Ground-state conditions that use the Hamiltonian: 8 electrons in 7 orbitals of the cation [CH+]=NSC with its C1–N bond stretched to 2.40 Å

The cation C₂H₄NS⁺ (SMILES [CH+]=NSC, with its heavy atoms numbered from the left), with its C1–N bond stretched from 1.16 to 2.40 Å. Its heavy atoms lie in the xy plane. Bond lengths in Å: N–S 1.59. We keep 8 electrons in 7 localized RHF/cc-pVDZ orbitals, and freeze the other 30. Filled in the mean field: 1 = s(N), 2 = p(N), 3 = pz(C1), 4 = πz(N–S). Empty: 5 = p(C1), 6 = πz*(N–S), 7 = σ*(N–S).

H = Σ h_pq E_pq + ½ Σ (pq|rs)(E_pq E_rs − δ_qr E_ps), where E_pq = a_p†a_q + b_p†b_q, and a and b annihilate up and down electrons. Our bounds are for this finite model, defined by these rounded integrals, with h_pq = h_qp, (pq|rs) = (qp|rs) = (rs|pq) and all others zero. Repulsion integrals under 4 were replaced by their mean field. All energies are in millihartree.
h11 = −3980, h22 = −3532, h33 = −2434, h44 = −2830, h55 = −2455, h66 = −3191, h77 = −2683, h12 = 24, h15 = −7, h17 = −62, h25 = 84, h27 = −77, h34 = −41, h36 = −52, h46 = −603, h57 = 10
(11|11) = 648, (11|22) = 586, (11|33) = 260, (11|44) = 351, (11|55) = 264, (11|66) = 525, (11|77) = 419, (22|22) = 639, (22|33) = 209, (22|44) = 383, (22|55) = 214, (22|66) = 522, (22|77) = 467, (33|33) = 584, (33|44) = 153, (33|55) = 535, (33|66) = 188, (33|77) = 161, (44|44) = 434, (44|55) = 154, (44|66) = 420, (44|77) = 432, (55|55) = 606, (55|66) = 190, (55|77) = 163, (66|66) = 541, (66|77) = 464, (77|77) = 524
(12|12) = 103, (13|13) = 4, (14|14) = 28, (15|15) = 4, (16|16) = 83, (17|17) = 31, (24|24) = 11, (25|25) = 6, (26|26) = 24, (27|27) = 26, (35|35) = 30, (46|46) = 123, (47|47) = 25, (67|67) = 28
(11|12) = −15, (11|15) = 6, (11|17) = −9, (11|25) = −28, (11|27) = 25, (11|34) = 9, (11|36) = 15, (11|46) = 161, (11|57) = −4, (22|12) = −19, (22|15) = 6, (22|17) = 36, (22|25) = −37, (22|27) = 24, (22|34) = 8, (22|36) = 17, (22|46) = 141, (22|57) = −4, (33|12) = 11, (33|15) = −4, (33|17) = −15, (33|25) = 20, (33|27) = 4, (33|36) = −27, (33|46) = 35, (44|12) = −6, (44|17) = 28, (44|25) = −19, (44|36) = 14, (44|46) = −9, (55|12) = 10, (55|15) = −5, (55|17) = −15, (55|25) = 24, (55|27) = 5, (55|36) = −24, (55|46) = 36, (66|12) = −13, (66|15) = 5, (66|17) = 32, (66|25) = −29, (66|27) = 15, (66|34) = 6, (66|36) = 19, (66|46) = 108, (77|17) = 44, (77|25) = −26, (77|27) = 8, (77|36) = 15, (77|46) = 32
(12|15) = −6, (12|17) = 6, (12|25) = 4, (12|27) = 23, (12|46) = −5, (13|14) = 4, (13|16) = 7, (14|16) = 47, (14|47) = 4, (14|67) = 16, (16|26) = −4, (16|47) = 8, (16|67) = 24, (17|25) = −5, (17|46) = 10, (24|26) = 15, (25|46) = −10, (27|46) = 14, (34|46) = 6, (36|46) = 4

We want to raise a lower bound on the energy E of the lowest singlet by using that it is an eigenstate, and not just any state. The variational 2-RDM (two-electron reduced density matrix) lower bound, or bootstrap, is a semidefinite program. Its unknowns are the one- and two-body moments (expectation values), and it minimizes ⟨H⟩ under conditions that the true state meets. The moments that it finds, the minimizer, need not be those of any state. They can be taken real, and averaged over spin rotations and the changes of orbitals' signs that leave H unchanged. They obey the sum rules ⟨N⟩ = 8, ⟨E_pq N⟩ = 8⟨E_pq⟩ and ⟨S²⟩ = 0, with ⟨b_p†a_q S₊⟩ = 0 since S₊ = Σ a_p†b_p annihilates a singlet. The usual conditions are ⟨O†O⟩ ≥ 0 for every O that removes two electrons (the P condition), adds two (Q) or moves one (G), and each splits into a singlet and a triplet block by the spin of O. We first tried the removal, attachment and spin-flip conditions below on top of P, Q and G, with thresholds just under the exact ones, but together they closed under 1% of the gap. So, to give them more to do, we start with Q alone. At each step we try further conditions, going on to larger ones, up to a limit, if none gains much. We shortlist them by their results, and from that list keep the cheapest that gains at least three quarters as much as the best.

For orbital 1, say, α1 = a1†a1, β1 = b1†b1, α1′ = 1 − α1, n1 = E11, m1 = 2 − n1, q1 = n1 − 1, S1 is its spin, and z1, s1 and d1 project on zero, single and double occupation. A configuration lists the number of electrons in each orbital. The upper bound comes from a trial state, here the lowest singlet eigenvector, at −15856.357. Its main configurations, with their weights rounded down, are 2112110 94.2%, 2212010 2.5%, 2122100 2.0%, 2111120 0.47%, 1112111 0.18%, 1212110 0.12%. Numbers are computed in floating point unless they are called proved. Proved bounds are rounded outwards. Unproved energies and gains can be off by 1 in their last digit, as we round them so that they add up. Working uses the printed numbers, an expectation value given without working uses the unrounded moments, and a 0 may be a small number rounded.

Erdahl's T1 condition is ⟨O†O + OO†⟩ ≥ 0 for any sum O of products of three annihilators. The three-body terms cancel.
If O takes the state into sectors whose energies are all at least E + Δ, then ⟨O†[H, O]⟩ ≥ Δ⟨O†O⟩. With O a combination of single annihilators (removal) or creators (attachment), this is a matrix condition on the two-body moments, as in the extended Koopmans theorem. For spin flips, O is a combination of the a_p†b_q, and we add the same inequality for O†, which cancels the three-body terms.

We need proved thresholds Δ. The trial state proves E ≤ −15856.357, and P, Q, G and all of T1 prove these bounds on the neighbouring sectors, all rounded outwards.
Removing an electron gives a doublet, at least −15362.840. So removal energies are at least −15362.840 − (−15856.357) ≥ 493.
Adding an electron gives a doublet, at least −16055.275. So attachment energies are at least −16055.275 − (−15856.357) ≥ −199.
Flipping a spin gives a triplet, at least −15892.573. So spin-flip energies are at least −15892.573 − (−15856.357) ≥ −37.

Step 1. Q alone gives −17932.401, which leaves a gap of 2076.044. We show a few of the moments, rounded, in units of 10⁻³. We mostly pick ones that differ a lot from the trial state's, or that a test below depends on.
moment | meaning | trial state | minimizer
d7 | σ*(N–S) doubly occupied | 1 | −1964
s6 | πz*(N–S) singly occupied | 973 | 0
m1n7 | holes in s(N) times electrons in σ*(N–S) | 3 | 65
q2q6 | excess electrons in p(N) times excess electrons in πz*(N–S) | 0 | 990
q5n7 | excess electrons in p(C1) times electrons in σ*(N–S) | 0 | 7838
S5·S7 | spin correlation of p(C1) and σ*(N–S) | −1 | −2218
E71 | an electron from s(N) to σ*(N–S) | 5 | −310
Against the trial state, the minimizer changes the terms of H that move no electrons by −2026.15. Among the others, it saves most on moving an electron from s(N) to σ*(N–S) (−75.24).

The largest Δ at which each condition holds in the trial state is 558 for removal, −109 for attachment and 3 for spin flips, and in the minimizer 216, 346 and 0. That leaves out the eigenvectors of the right-hand side's matrix with eigenvalues under 0.0001.

At each step we search separately for broken removal, attachment and spin-flip inequalities, and reserve up to two numbered tests for them in this step, and up to one in each later step, even if other kinds of test promise more. To find the other numbered tests, we scan thousands of simple inequalities at the minimizer, and pick a few that it breaks, favouring short ones with a large estimated gain.

(1) This tests the energy of removing an electron from πz*(N–S), with O = b6. We write out the commutator's largest terms, with the moments as plain numbers, and add the others last.
⟨O†[H, O]⟩ = ⟨−255 q2 − 255 q2q6 − 225 q6n7 − 225 n7 − 95 q5 − 95 q5q6 − 94 q3 + …⟩ = −255(0.99) − 255(0.99) − 225(−0.9642) − 225(−0.9642) − 95(−1.9931) − 95(−1.9931) − 94(1) + 6.74 ≈ 220.42
⟨O†O⟩ = ⟨½ + ½ q6⟩ = 1
With Δ = 493, ⟨O†[H, O]⟩ − Δ⟨O†O⟩ = 220.42 − 493(1) = −272.58, which is impossible. The trial state gives 66.81. Mixing in 272.58/339.39 ≈ 80% of the trial state would repair it, so alone it can close at most that much of the gap.

(2) An orbital that is empty or doubly occupied acts as a spin ½ (Anderson's pseudospin), which adding a pair flips. W = ¼[(n1 − 1)(n7 − 1) − (E17² + E71²)] is a product of the pseudospins of s(N) and σ*(N–S). It is ¼ or −¾ if neither is singly occupied, and otherwise 0. So W ≥ −¾(1 − s7).
⟨¾(1 − s7) + W⟩ = ⟨½ + ¼ m1 − ½ n7 + (3/2) d7 − ¼ m1n7 − ½ E71²⟩ = 500 + ¼(33) − ½(−964) + (3/2)(−1964) − ¼(65) − ½(0) = −1972, which is impossible. The trial state gives 514. So alone it can close at most 1972/2486 ≈ 79% of the gap.

T2 is like T1, but for products of a creator followed by two annihilators. Braces limit O to some orbitals. Three sets in braces give the orbitals for each of O's three factors.
A condition's cost is its number of Lagrange multipliers: one for an equation or inequality, and r(r + 1)/2 for each spin block with r rows, which makes 3724 for P, Q and G. Its least eigenvalue is that of its matrix at the current minimizer, in the moments' units, with a row for each distinct product of operators. Its gain is the rise in the bound when we add it and solve again.
To search for good orbitals for a type of condition, we estimate the gains of many choices, solve with up to three of the most promising, and list the best. Other candidates may just take the orbitals of a numbered test. In all we solve with 14 conditions, and list 12.
condition | cost | least eigenvalue | gain
(2) alone | 1 | – | 605.425
(1) alone | 1 | – | 211.969
T2 on {7}†{3}{5} | 4 | −2954 | 1072.568
removal energies ≥ 493 | 28 | – | 397.150
attachment energies ≥ −199 | 28 | – | 0.000
T1 on {2,6,7} | 37 | −1967 | 1008.729
(2) for every choice of orbitals | 42 | – | 759.665
triplet P | 231 | −500 | 1179.573
singlet P | 406 | −2000 | 1294.032
singlet G | 1225 | −6000 | 2054.863
triplet G | 1225 | −3000 | 1235.245
spin-flip energies ≥ −37 | 1225 | – | 0.000
We keep singlet G, and the gap falls to 21.181.

Step 2.
moment | meaning | trial state | minimizer
q6 | excess electrons in πz*(N–S) | −15 | −213
S2·S3 | spin correlation of p(N) and pz(C1) | −436 | −195
S5·S6 | spin correlation of p(C1) and πz*(N–S) | −435 | −199
E64² | a pair from πz(N–S) to πz*(N–S) | −4 | −147
E23E65 | electrons from pz(C1) to p(N) and from p(C1) to πz*(N–S) | 8 | 590

(3) This tests the energy of flipping a spin in p(N), pz(C1), p(C1) and πz*(N–S), with O = −a2†b5 + a3†b6 − a5†b2.
⟨[O†, [H, O]]⟩ = ⟨−595.75 + 425 s2 + (1634/3) S2·S5 + 392 s5 − (1370/3) E23E65 + 198 s3 − (766/3) E63E25 + …⟩ = −595.75 + 425(0.8051) + (1634/3)(−0.5911) + 392(0.8177) − (1370/3)(0.5903) + 198(0.8459) − (766/3)(−0.6327) + 97.5 ≈ −98.03
⟨O†O + OO†⟩ = ⟨3/2 − q2q5 − ½ q3q6 + (4/3) S2·S5 + ⅔ S3·S6 − 2 E52² + ⅔ E52E63 + (4/3) E62E53 + (4/3) E23E65 + ⅔ E63E25⟩ = 0.486
With Δ = −37, ⟨[O†, [H, O]]⟩ − Δ⟨O†O + OO†⟩ = −98.03 + 37(0.486) ≈ −80.05, which is impossible. The trial state gives 191.28. So alone it can close at most 80.05/271.33 ≈ 30% of the gap.

(4) W = ¼[(n6 − 1)(n7 − 1) − (E67² + E76²)] is a product of the pseudospins of πz*(N–S) and σ*(N–S). It is ¼ or −¾ if neither is singly occupied, and otherwise 0. So W ≤ ¼(1 − s6).
⟨¼(1 − s6) − W⟩ = ⟨¼ + ¼ q6 − ¼ s6 − ¼ q6n7 + ½ E76²⟩ = 250 + ¼(−213) − ¼(858) − ¼(43) + ½(−69) = −63, which is impossible. The trial state gives 3.1.

We can ask that a few orbitals have a positive reduced density matrix, with only the electron numbers and spins that the other orbitals can complete. Its higher moments are new unknowns, shared with any other condition on those orbitals. The stability condition is ⟨[O†, [H, O]]⟩ ≥ 0 for every combination O of the E_pq, which keeps N and S and so can't lower the energy. A density matrix has a row for each allowed state. Higher moments are chosen to make the least eigenvalue as large as possible, even where kept conditions share them.
We solve with 16 conditions, and list 12.
condition | cost | least eigenvalue | gain
(3) alone | 1 | – | 0.113
density matrix of {6,7} | 15 | −31 | 1.354
attachment energies ≥ −199 | 28 | – | 0.000
removal energies ≥ 493 | 28 | – | 0.000
T1 on {4,6,7} | 37 | −82 | 4.071
(4) for every choice of orbitals | 42 | – | 1.198
T2 on {3,6}†{2,5}{2,3,5} | 157 | −144 | 3.699
triplet P | 231 | −7.8 | 0.690
singlet P | 406 | −78 | 4.687
stability condition | 1225 | – | 0.000
triplet G | 1225 | −142 | 7.408
spin-flip energies ≥ −37 | 1225 | – | 0.373
The last addition has cut the gain of removal energies ≥ 493 from 397.150 to 0.000. We keep triplet G, and the gap falls to 13.773.

Step 3.
moment | meaning | trial state | minimizer
q6 | excess electrons in πz*(N–S) | −15 | −154
q2q5 | excess electrons in p(N) times excess electrons in p(C1) | −26 | −137
q3q5 | excess electrons in pz(C1) times excess electrons in p(C1) | 0 | −100
S5·S6 | spin correlation of p(C1) and πz*(N–S) | −435 | −285
E64² | a pair from πz(N–S) to πz*(N–S) | −4 | −91

(5) X = q2 + q3 + q5, the electrons in p(N), pz(C1) and p(C1) less 3, takes integer values, so X² ≥ X.
⟨X⟩ = ⟨q2 + q3 + q5⟩ = 135 + 55 + 5 = 195
⟨X²⟩ = ⟨3 − s2 − s3 − s5 + 2 q2q3 + 2 q2q5 + 2 q3q5⟩ = 3000 − 852 − 883 − 851 + 2(101) + 2(−137) + 2(−100) = 142
⟨½X(X − 1)⟩ = ½(142) − ½(195) = −26.5, which is impossible. The trial state gives 1.1.

We solve with 12 conditions, and list 8.
condition | cost | least eigenvalue | gain
removal energies ≥ 493 | 28 | – | 0.000
attachment energies ≥ −199 | 28 | – | 0.000
T1 on {4,6,7} | 37 | −30 | 1.716
T2 on {3,5,6}†{6}{2,3} | 99 | −86 | 1.268
density matrix of {2,3,5} | 105 | −11 | 4.137
triplet P | 231 | −2.6 | 0.119
singlet P | 406 | −33 | 1.801
spin-flip energies ≥ −37 | 1225 | – | 0.000
We keep the density matrix of {2,3,5}, and the gap falls to 9.636.

Step 4. The unit is now 10⁻⁴.
moment | meaning | trial state | minimizer
q2 | excess electrons in p(N) | 251 | 1216
s2 | p(N) singly occupied | 9717 | 8718
q3q5 | excess electrons in pz(C1) times excess electrons in p(C1) | 1 | −680
E64² | a pair from πz(N–S) to πz*(N–S) | −41 | −625
E63E25 | electrons from pz(C1) to πz*(N–S) and from p(C1) to p(N) | 141 | −3700
Against the trial state, the minimizer changes the terms of H that move no electrons by +19.16. Among the others, it saves most on moving a pair from πz(N–S) to πz*(N–S) (−7.19), then an electron from pz(C1) to πz*(N–S) (−3.90), then an electron from πz(N–S) to πz*(N–S) (−3.48).

(6) This tests the amplitude for moving two electrons from pz(C1) and p(C1) to p(N) and πz*(N–S) with the T1 operators u = a3b3a5, v = a2a3b3, w = a2b3a6 and x = a3a5b6, writing (u,v) for ⟨u†v + vu†⟩.
(u,u) = ⟨α3β3α5 + α3′β3′α5′⟩ = ⟨½ − ½ s3 + ½ q3q5⟩ = 132
(v,v) = ⟨α2α3β3 + α2′α3′β3′⟩ = ⟨½ − ½ s3 + ½ q2q3⟩ = 524
(w,w) = ⟨α2β3α6 + α2′β3′α6′⟩ = ⟨¼ + ¼ q2q3 + ¼ q2q6 + ¼ q3q6 − ⅓ S2·S3 + ⅓ S2·S6 − ⅓ S3·S6⟩ = 5828
(x,x) = ⟨α3α5β6 + α3′α5′β6′⟩ = ⟨¼ + ¼ q3q5 + ¼ q3q6 + ¼ q5q6 + ⅓ S3·S5 − ⅓ S3·S6 − ⅓ S5·S6⟩ = 5828
(u,v) = ⟨−a5†a2 + a5†a2α3 + a5†a2β3⟩ = ⟨½ E52q3⟩ = 204
(u,w) = ⟨a2†a6†a5a3⟩ = ⟨⅙ E23E65 − ⅙ E63E25⟩ = 1219
(u,x) = ⟨b6†b3 − b6†b3α3 − b6†b3α5⟩ = ⟨−⅓ E63 + ½ E63m3 − ⅓ E63q5 − ⅙ E53E65⟩ = −697
(v,w) = ⟨a6†a3 − a6†a3α2 − a6†a3β3⟩ = ⟨−⅙ E63 + ½ E63m3 − ⅙ E63q2 + ⅙ E23E62⟩ = −698
(v,x) = ⟨−a5†b6†b3a2⟩ = ⟨−⅓ E52E63 − ⅙ E62E53⟩ = 354
(w,x) = 0
For O = 9u − 4v − 2w + x, (O,O) = 81(132) + 16(524) + 4(5828) + 5828 − 72(204) − 36(1219) + 18(−697) + 16(−698) − 8(354) − 4(0) = −36902, which is impossible. The trial state gives 21117. So alone it can close at most 36902/58019 ≈ 64% of the gap.

T2′ extends T2 by letting each of its two squares add its own single annihilators, on any of the same orbitals, to O.
We solve with 30 conditions, and list 12. From a long list like this one we also drop some at random, but never the best of all.
condition | cost | least eigenvalue | gain
(6) alone | 1 | – | 1.224
T1 on {3}{2,5}{3,6} | 24 | −576 | 1.935
attachment energies ≥ −199 | 28 | – | 0.000
removal energies ≥ 493 | 28 | – | 0.000
T1 on {4,6,7} | 37 | −164 | 0.720
T1 on {2,3,5,6} | 220 | −815 | 2.343
triplet P | 231 | −8.1 | 0.018
T2 on {3,6}†{5,6}{2,3,5,6} | 355 | −596 | 1.699
singlet P | 406 | −300 | 1.246
T1 on {2,3,4,5,6} | 875 | −831 | 2.974
T2′ on {3,5,6}†{2,3}{3,5,6} | 981 | −731 | 2.496
spin-flip energies ≥ −37 | 1225 | – | 0.000
We keep T1 on {2,3,5,6}, and the gap falls to 7.293.

Step 5.
moment | meaning | trial state | minimizer
q2 | excess electrons in p(N) | 251 | 1099
s2 | p(N) singly occupied | 9717 | 8860
z4 | πz(N–S) empty | 8 | 135
S4·S5 | spin correlation of πz(N–S) and p(C1) | −22 | −119
E64² | a pair from πz(N–S) to πz*(N–S) | −41 | −586

(7) An odd number of electrons in p(C1) leaves a net spin. With Y = q5 and T = 2 S4 + S5, Y + 2Tz is odd, so its square is at least 1, and averaging over rotations gives 3Y² + 4T² ≥ 3.
⟨Y²⟩ = ⟨1 − s5⟩ = 10000 − 9475 = 525
⟨T²⟩ = ⟨3 s4 + ¾ s5 + 4 S4·S5⟩ = 3(95) + ¾(9475) + 4(−119) ≈ 6915
⟨3Y² + 4T² − 3⟩ = 3(525) + 4(6915) − 30000 = −765, which is impossible. The trial state gives 341.

We solve with 22 conditions, and list 12.
condition | cost | least eigenvalue | gain
density matrix of {4,5} | 15 | −7.8 | 0.023
removal energies ≥ 493 | 28 | – | 0.000
attachment energies ≥ −199 | 28 | – | 0.000
(7) for every choice of orbitals | 42 | – | 0.023
T1 on {1,4,6,7} | 220 | −206 | 1.350
triplet P | 231 | −0.20 | 0.000
singlet P | 406 | −299 | 1.244
T2 on {2,3,4,7}†{4,6,7}{4,6,7} | 744 | −202 | 0.639
T1 on {2,3,4,5,6} | 875 | −121 | 0.631
T1 on {1,2,4,6,7} | 875 | −274 | 2.555
spin-flip energies ≥ −37 | 1225 | – | 0.000
density matrices of {1,4,6,7} and {2,4,6,7} | 1804 | −7.8 | 3.258
We keep T1 on {1,2,4,6,7}, and the gap falls to 4.738.

How much does the threshold matter? The least removal energy, from the sectors' lowest eigenvalues, is 510.0. We impose the removal condition with several thresholds, valid or not.
Δ | bound at the start | with our other additions
443 | −17646.269 | −15861.095
493 | −17535.251 | −15861.095
563 | −17330.686 | −15861.095
608 | −17193.876 | −15856.174
658 | −17045.485 | −15789.369
From Δ = 608 on, a result lies above the trial state's −15856.357. So a threshold that is only guessed can give a false bound.

Our five additions cost 3650. Leaving out each addition in turn would lose 43.498, 0.553, 1.122, 2.557 and 2.555. For comparison, P, Q and G leave 11.816 alone, or 2.009 with all of T2′.

For the conditions that we kept, the Lagrange multipliers write H as a constant plus terms with nonnegative expectation values (a sum-of-squares certificate, too long to print). Rounding them and the trial state, checking in exact arithmetic and rounding the result outwards proves −15861.096 ≤ E ≤ −15856.357.
Evaluating the certificate in the trial state shows where the remaining gap is, rounded so as to add up: 1.049 in Q, 1.283 in singlet G, 0.391 in triplet G, 0.233 in the density matrix of {2,3,5}, 1.079 in T1 on {2,3,5,6} and 0.703 in T1 on {1,2,4,6,7}.